Ising model on the Shastry–Sutherland lattice, with J₁, J₂, J₄, J₅, J₆ and J₈

The infinite Shastry–Sutherland lattice has sites (1,−2), (−2,−1), (2,1), (−1,2), repeated with periods (6,0) and (0,6), with metric R² = x² + y². Each site has a spin σ = ±1, and H = Σ J σᵢσⱼ, counting each pair once, with couplings labelled by symmetry class.

class | R² | example | pairs per site
1 | 8 | (4,−1) to (2,1) | 1/2
2 | 10 | (2,1) to (−1,2) | 2
4 | 32 | (1,−2) to (5,2) | 1/2
5 | 34 | (1,−2) to (−4,1) | 2
6 | 36 | (−4,1) to (2,1) | 2
8 | 68 | (4,−1) to (−4,1) | 1

Bound the ground-state energy per site, E₀, for (J₁, J₂, J₄, J₅, J₆, J₈) = (20, 16, −1, −2, 1, 3), (4, 1, −1, −2, 1, 1), (−10, 1, 3, 1, 2, −1) and (−4, 2, 1, 1, 1, 1).

With spatial averages C = ⟨σᵢσⱼ⟩, the energy per site is E = (1/2)J₁C₁ + 2J₂C₂ + (1/2)J₄C₄ + 2J₅C₅ + 2J₆C₆ + J₈C₈. An inequality that holds in every state of a small cluster can be averaged over all the cluster's symmetry images. That makes it a linear constraint on these moments in any configuration, periodic or not. Below, a, b, c, … are the values on a cluster's sites, in order, and brackets give the classes of their pairs. Each step adds a constraint that the last optimum violates, and minimizes E again. The steps were picked from a wider search, with the final certificate known.

For (20, 16, −1, −2, 1, 3), E = 10C₁ + 32C₂ − (1/2)C₄ − 4C₅ + 2C₆ + 3C₈. Term by term, E ≥ −103/2 at the moments (C₁, C₂, C₄, C₅, C₆, C₈) = (−1, −1, 1, 1, −1, −1).
On the triangle a (2,1), b (−1,2), c (1,4) [bc in class 1; ab, ac in 2], ⟨(a+b+c)²⟩ = 3 + 2C₁ + 4C₂ ≥ 1, as the sum is odd, so L₁ = 1 + C₁ + 2C₂ ≥ 0. It was −2 at the last optimum; now linear programming gives E ≥ −63/2 at (1, −1, 1, 1, −1, −1).
On the triangle a (4,−1), b (2,1), c (−1,2) [ab in 1; bc in 2; ac in 5], (b+c−a)² ≥ 1 gives L₂ = 1 − C₁ + C₂ − C₅ ≥ 0. It was −2; now E ≥ −47/2 at (−1/3, −1/3, 1, 1, −1, −1).
On (1,−2), (2,1), (1,4) [ab, bc in 2; ac in 6], (a+b+c)² ≥ 1 gives L₃ = 1 + 2C₂ + C₆ ≥ 0. It was −2/3; now E ≥ −133/6 at (−1/3, −1/3, 1, 1, −1/3, −1).
On (4,−1), (−4,1), (1,4) [ac, bc in 5; ab in 8], (a+b−c)² ≥ 1 gives L₄ = 1 − 2C₅ + C₈ ≥ 0. It was −2; now E ≥ −125/6 at (1/3, −2/3, 1, 0, 1/3, −1).
On (−1,−4), (2,1), (1,4) [bc in 2; ab in 5; ac in 8], (a+b+c)² ≥ 1 gives L₅ = 1 + C₂ + C₅ + C₈ ≥ 0. It was −2/3; now E ≥ −199/10 at (1/5, −3/5, 1, 1/5, 1/5, −3/5).
On a (−1,−4), b (4,−1), c (−4,1), d (2,1), e (1,4) [bd in 1; de in 2; ab, ac, ad, be, ce in 5; cd in 6; ae, bc in 8], ⟨(a−b−c+d+e)²⟩ = 5 − 2C₁ + 2C₂ − 6C₅ − 2C₆ + 4C₈ ≥ 1, so L₆ = 2 − C₁ + C₂ − 3C₅ − C₆ + 2C₈ ≥ 0. It was −4/5; now E ≥ −113/6 at (1/3, −2/3, 1, 0, 1/3, −1/3).
The certificate is E + 113/6 = (35/3)L₁ + (1/3)L₂ + (10/3)L₃ + (1/3)L₅ + (4/3)L₆ + (1/2)(1 − C₄), in which no term is negative. From above, a search of periodic cells suggests σ = −1 only where x − y ≡ 1, 3, 9, 15, 17, 23, 25, 29, 31 mod 36 (24-site cell). Per cell 4 of 12, 40 of 48, 0 of 12, 24 of 48, 16 of 48 and 16 of 24 pairs are antiparallel, which matches the optimum, so E₀ = −113/6.
Relative to the ordering energy (a uniformly random configuration’s energy minus this one’s), 113/6, the gap went 173%, 67%, 25%, 18%, 11%, 5.7%, 0, and dropping one constraint reopens it to 122% (L₁), 1.4% (L₂), 18% (L₃), 3.5% (L₅) or 5.7% (L₆). For general couplings the multipliers are (J₁ + 4J₂ − 8J₆ − 2J₈)/6 on L₁, (10J₂ + 6J₅ − 5J₁ − 20J₆ − 8J₈)/12 on L₂, (J₁ − 2J₂ − 6J₅ + 28J₆ + 4J₈)/12 on L₃, (2J₂ + 6J₅ + 2J₈ − J₁ − 4J₆)/6 on L₅, (J₁ − 2J₂ − 6J₅ + 4J₆ + 4J₈)/12 on L₆ and −J₄/2 on (1 − C₄). Varying J₂ alone, the proof holds for 78/5 ≤ J₂ ≤ 24. Above 24 the structure is beaten by σ = −1 only where x ≡ 0 mod 2 (4-site cell), with moments (1, −1, 1, −1, 1, 1).

For (4, 1, −1, −2, 1, 1), E = 2C₁ + 2C₂ − (1/2)C₄ − 4C₅ + 2C₆ + C₈. With L₁ to L₆, E ≥ −15/2 at (−1, 0, 1, 1, −1, 1).
On (1,−2), (−4,1), (1,4) [ab, bc in 5; ac in 6], (a−b+c)² ≥ 1 gives L₇ = 1 − 2C₅ + C₆ ≥ 0. It was −2; now E ≥ −11/2 at (−1, 0, 1, 0, −1, −1).
On (4,−1), (−4,1), (2,1) [ac in 1; bc in 6; ab in 8], (a+b+c)² ≥ 1 gives L₈ = 1 + C₁ + C₆ + C₈ ≥ 0. It was −2; now E ≥ −9/2 at (−1, 0, 1, 1/2, 0, 0).
On (4,−1), (−1,2), (1,4) [bc in 1; ab, ac in 5], (b+c−a)² ≥ 1 gives L₉ = 1 + C₁ − 2C₅ ≥ 0. It was −1; now E ≥ −25/6 at (−1/3, −1/3, 1, 1/3, −1/3, −1/3).
On the sites of L₆, ⟨(b+c+d−a−e)²⟩ = 5 + 2C₁ − 2C₂ − 10C₅ + 2C₆ + 4C₈ ≥ 1, so L₁₀ = 2 + C₁ − C₂ − 5C₅ + C₆ + 2C₈ ≥ 0. It was −2/3; now E ≥ −4 at (−1/2, −1/4, 1, 1/4, −1/2, 0).
On a (−1,−4), b (1,−2), c (2,1), d (−1,2), e (5,2), f (1,4), add these lines, whose means follow the arrows:
  ab + df → 2C₁
  bc + cd + cf → 3C₂
  −be → −C₄
  ac → C₅
  ad + bf + de → 3C₆
  af → C₈
Over 2⁶ states the least sum is −3, so L₁₁ = 3 + 2C₁ + 3C₂ − C₄ + C₅ + 3C₆ + C₈ ≥ 0. It was −1; now E ≥ −15/4 at (−1/4, −3/8, 1, 3/8, −1/4, 0).
On (1,−2), (−1,2), (5,2) [ab in a further class 3, with R² = 20; ac in 4; bc in 6], (b+c−a)² ≥ 1 gives 1 − C₄ + C₆ − C₃ ≥ 0. On a (1,−2), b (−2,−1), c (2,1), d (−1,2), e (1,4) [de in 1; ab, ac, bd, cd, ce in 2; ad, bc in 3; be in 5; ae in 6], ⟨(a+b+c+d+e)²⟩ = 5 + 2C₁ + 10C₂ + 2C₅ + 2C₆ + 4C₃ ≥ 1, so 2 + C₁ + 5C₂ + C₅ + C₆ + 2C₃ ≥ 0. Adding these two with weights 2 and 1 cancels C₃ and leaves L₁₂ = 4 + C₁ + 5C₂ − 2C₄ + C₅ + 3C₆ ≥ 0. It was −1/2; now E ≥ −11/3 at (−1/3, −1/3, 2/3, 1/3, −1/3, 0).
The certificate is E + 11/3 = (13/24)L₁ + (7/12)L₇ + (13/24)L₉ + (5/12)L₁₀ + (1/6)L₁₁ + (1/6)L₁₂. Take σ = −1 only where 8x − y ≡ 2, 3, 4, 9, 10, 20, 21, 22, 28 mod 36 (24-site cell). Per cell 8 of 12, 32 of 48, 2 of 12, 16 of 48, 32 of 48 and 12 of 24 pairs are antiparallel, which matches the optimum, so E₀ = −11/3.
Relative to the ordering energy, 11/3, the gap went 105%, 50%, 23%, 14%, 9.1%, 2.3%, 0, and dropping one constraint reopens it to 0.91% (L₇), 8.3% (L₉), 5.7% (L₁₀), 2.3% (L₁₁) or 2.3% (L₁₂). Dropping just L₁ costs nothing. As C₁ = −1/3 − (1/6)L₁ − (1/3)L₇ + (5/6)L₉ − (1/6)L₁₀ + (1/3)L₁₁ − (1/6)L₁₂, any configuration within ε of E₀ has −1/3 − ε ≤ C₁ ≤ −1/3 + 2ε.

For (−10, 1, 3, 1, 2, −1), E = −5C₁ + 2C₂ + (3/2)C₄ + 2C₅ + 4C₆ − C₈. With L₁ to L₁₂, E ≥ −27/2 at (1, 0, −1, −1, −1, 1).
On the sites of L₈, (b+c−a)² ≥ 1 gives L₁₃ = 1 − C₁ + C₆ − C₈ ≥ 0. It was −2; now E ≥ −19/2 at (1, 0, −1, 0, −1, −1).
On a (−2,−1), b (−4,1), c (2,1), d (2,−5) [ab in 1; da in 4; bc, cd in 6], one of a = b, b ≠ c, c ≠ d, d ≠ a must fail. Their failure rates obey (1 − C₁)/2 + 2(1 + C₆)/2 + (1 + C₄)/2 ≥ 1, or L₁₄ = 2 − C₁ + C₄ + 2C₆ ≥ 0. It was −2; now E ≥ −17/2 at (1, −1/2, −1, −1/2, 0, 0).
On (1,−2), (2,1), (5,2) [ab, bc in 2; ac in 4], (a+b+c)² ≥ 1 gives L₁₅ = 1 + 2C₂ + C₄ ≥ 0. It was −1, but (1, 0, −1, −1, 0, 0) still reaches −17/2.
On the sites of L₇, (a+b+c)² ≥ 1 gives L₁₆ = 1 + 2C₅ + C₆ ≥ 0. It was −1; now E ≥ −47/6 at (1, −1/3, −1/3, −1/3, −1/3, −1/3).
On a (1,−2), b (−2,−1), c (4,−1), d (2,1), e (−1,2), f (5,2), g (1,4), k (−2,5), l (4,5), add:
  −2(cd + eg) → −4C₁
  2(ab + ac + cf + fl) + ek + gk − (be + gl) → 8C₂
  2(af + dk) → 4C₄
  3(bg + el) + ce + cg → 8C₅
  2(ag + bc + bk + cl + ef + kl) → 12C₆
Over 2⁹ states the least sum is −12, so L₁₇ = 3 − C₁ + 2C₂ + C₄ + 2C₅ + 3C₆ ≥ 0. It was −2/3; now E ≥ −15/2 at (1, 0, −1, −1/2, 0, 0).
On the sites of L₂, (a−b+c)² ≥ 1 gives L₁₈ = 1 − C₁ − C₂ + C₅ ≥ 0. It was −1/2; now E ≥ −73/10 at (1, −1/5, −3/5, −1/5, −1/5, −1/5).
The certificate is E + 73/10 = L₁₃ + (3/10)L₁₄ + (2/5)L₁₅ + (4/5)L₁₇ + (2/5)L₁₈ + (5/2)(1 − C₁). Take σ = −1 only where 4x + 3y ≡ 1, 2, 8, 10, 16, 17, 19, 22, 26, 29 mod 30 (20-site cell). Per cell 0 of 10, 24 of 40, 8 of 10, 24 of 40, 24 of 40 and 12 of 20 pairs are antiparallel, which matches the optimum, so E₀ = −73/10.
Relative to the ordering energy, 73/10, the gap went 85%, 30%, 16%, 16%, 7.3%, 2.7%, 0, and dropping one constraint reopens it to 16% (L₁₃), 2.7% (L₁₄), 2.7% (L₁₅), 7.3% (L₁₇) or 2.7% (L₁₈). For general couplings the multipliers are −J₈ on L₁₃, (3J₄ + 4J₆ + 2J₈ − 6J₂ − 6J₅)/10 on L₁₄, (J₂ + 2J₄ + J₅ − 4J₆ − 2J₈)/5 on L₁₅, (2J₂ − J₄ + 2J₅ + 2J₆ + J₈)/5 on L₁₇, (2J₄ + 6J₅ − 4J₂ − 4J₆ − 2J₈)/5 on L₁₈ and (2J₂ + 2J₈ − J₁ − J₄ − 2J₅)/2 on (1 − C₁). Varying J₂ alone, the proof holds for −1 ≤ J₂ ≤ 3/2. Below −1 the structure is beaten by σ = −1 only where x + y ≡ 1 mod 4 (8-site cell), with moments (1, 0, 1, 0, −1, −1). Above 3/2 it is beaten by σ = −1 only where x − y ≡ 1, 5, 7, 11, 15, 21 mod 24 (16-site cell), with moments (1, −1/2, 0, −1/2, 0, 0).

For (−4, 2, 1, 1, 1, 1), E = −2C₁ + 4C₂ + (1/2)C₄ + 2C₅ + 2C₆ + C₈. With L₁ to L₁₈, E ≥ −5 at (1, −1/2, 0, −1/2, 0, 0).
The certificate is E + 5 = L₃ + L₅ + (1/4)L₁₅ + (1/4)L₁₆ + (1/4)L₁₇ + (7/4)(1 − C₁). Take σ = −1 only where x − y ≡ 1, 5, 7, 11, 15, 21 mod 24 (16-site cell). Per cell 0 of 8, 24 of 32, 4 of 8, 24 of 32, 16 of 32 and 8 of 16 pairs are antiparallel, which matches the optimum, so E₀ = −5.
Relative to the ordering energy, 5, dropping one constraint reopens the gap to 1.1% (L₃), 30% (L₅), 10% (L₁₅) or 3.3% (L₁₇). Dropping just L₁₆ costs nothing. The simpler choice of σ = −1 only where x + y ≡ 1 mod 4 (8-site cell) has moments (1, 0, 1, 0, −1, −1), so the certificate's nonzero term is L₁₅ = 2, and it lies (1/4)·2 = 1/2 above the lower bound.

The searches whose results were kept took 0.3 s, with candidate clusters and inequalities already listed.